Grand potential of free fermions on the hyperoctagon lattice at T = 1

The infinite hyperoctagon lattice has sites A, B, C and D in each cell (r₁,r₂,r₃). The bonds are A–B, A–C(1,0,0), A–D(0,0,−1), B–C, B–D, C–D(0,1,0) and their translates, where a bare letter means cell 0. Spinless fermions hop with the one-particle matrix h, whose elements are −1 on every bond, with site energies −1 measured from the chemical potential. With Boltzmann's constant 1, bound W = −1/2 − T ln 2 − Ω, where Ω is the grand potential per site.

Bounds are rounded outwards (lower ones down, upper ones up), and the gaps between them come from the printed numbers.

Over h's eigenvalues ε, Ω = ⟨ε⟩/2 − T⟨ln 2cosh(ε/2T)⟩. So W is the mean of g(x) = ln cosh((1/2)√x) over the spectrum of x = h². As a sum of T ln(1 + x/ν²) over Matsubara frequencies ν, g has derivatives of alternating sign. The largest absolute row sum of h is 4, so x ≤ 16.

Summing the squares in a row of hᵏ gives the diagonal of h²ᵏ.
h²: 4×1² = 4; h⁴: 4² + 3×2² + 6×1² = 34; h⁶: 10² + 3×8² + 6×3² + 12×1² = 358; h⁸: 34² + 3×24² + 6×13² + 12×4² + 24×1² = 4114.

For k = 0, 1, …, the moments mₖ = ⟨xᵏ⟩ begin 1, 4, 34, 358, 4114, 49564, 617158, 7891846. The means of (16 − x)xᵏ begin 12, 30, 186, 1614, 16260, 175866.

A Gauss, Radau or Lobatto rule replaces the spectrum by a few weighted nodes with the same moments up to order K, fixing none, one or both ends of x's range as nodes. The others are the roots of a polynomial that is orthogonal under the weight which vanishes at those ends. The rule integrates a Hermite interpolant of g, whose remainder has one sign, so rules with a node at 0 give lower bounds and the others upper bounds.
K = 1: Lobatto gives (3/4) g(0) + (1/4) g(16), so W ≥ 0.331.
   Gauss gives g(4), so W ≤ 0.434.
K = 2: Radau gives (9/17) g(0) + (8/17) g(17/2), so W ≥ 0.384.
   Radau gives (8/9) g(5/2) + (1/9) g(16) ≈ 0.2529 + 0.1472, so W ≤ 0.401.
K = 3: Lobatto gives (111/248) g(0) + (750/1519) g(31/5) + (23/392) g(16) ≈ 0 + 0.3118 + 0.0777, so W ≥ 0.3895.
   Gauss, from the roots of 3x² − 37x + 46, gives 0.72741 g((37 − √817)/6) + 0.27259 g((37 + √817)/6) ≈ 0.12073 + 0.27148, so W ≤ 0.3923.
K = 4: Radau, from the roots of 23x² − 357x + 976, gives (165/488) g(0) + 0.46568 g(3.5423) + 0.1962044 g(11.97944) ≈ 0 + 0.181446 + 0.209611, so W ≥ 0.39105.
   Radau, from the roots of 37x² − 383x + 384, gives 0.669785 g(1.12484) + 0.30071 g(9.2265) + (55/1864) g(16) ≈ 0.09007 + 0.26235 + 0.03910, so W ≤ 0.39152.
K = 5: Lobatto, from the roots of 128x² − 1737x + 3883, gives 0.294457 g(0) + 0.462847 g(2.82253) + 0.226484 g(10.7478) + 0.0162123 g(16) ≈ 0 + 0.147078 + 0.222643 + 0.021481, so W ≥ 0.391202.
   Gauss, from the roots of 110x³ − 2157x² + 10213x − 6894, gives 0.577402 g(0.806862) + 0.2783485 g(6.129066) + 0.14424970 g(12.673163) ≈ 0.0563769 + 0.1740944 + 0.1608191, so W ≤ 0.391291.
K = 6: Radau, from the roots of 3447x³ − 85925x² + 604590x − 993967, gives 0.2646 g(0) + 0.4507112 g(2.361537) + 0.2028924 g(9.002691) + 0.08176888 g(13.56325) ≈ 0 + 0.1217056 + 0.1736035 + 0.0959238, so W ≥ 0.391232.
   Radau, from the roots of 9147x³ − 149873x² + 543982x − 267195, gives 0.4934575 g(0.580839) + 0.30247178 g(4.4162325) + 0.1924350 g(11.38786) + 0.01163575 g(16) ≈ 0.0349925 + 0.1430547 + 0.1977861 + 0.0154174, so W ≤ 0.391251.

Gaps are relative to the last row's midpoint, W ≈ 0.391.
K | W ≥ | W ≤ | gap/W
6 | 0.391232 | 0.391251 | 0.0049%
7 | 0.3912383 | 0.3912420 | 0.00095%
8 | 0.39124003 | 0.39124077 | 0.00019%
9 | 0.39124027 | 0.39124044 | 4.3×10⁻⁵%
These rules and 14 exact moments took 0.4 s. The high-temperature series begins 1/2 − 17/96 + 179/1440 − 34969/322560 ≈ 0.3388. At K = 8, knowing only x ≤ 32 gives W ≤ 0.39124125, and having no ceiling W ≤ 0.39124191, which multiply the gap by 1.6 and 2.5.

The derivatives of ½√x tanh(√x/2T) and of √x alternate too. At K = 9, the first gives the energy −1.1424842 ≤ ⟨H − μN⟩ ≤ −1.1424821 per site, hence for the entropy s = (⟨H − μN⟩ − Ω)/T, 0.4419032 ≤ s ≤ 0.4419056. The second gives −1.343 ≤ Ω ≤ −1.313 at T = 0.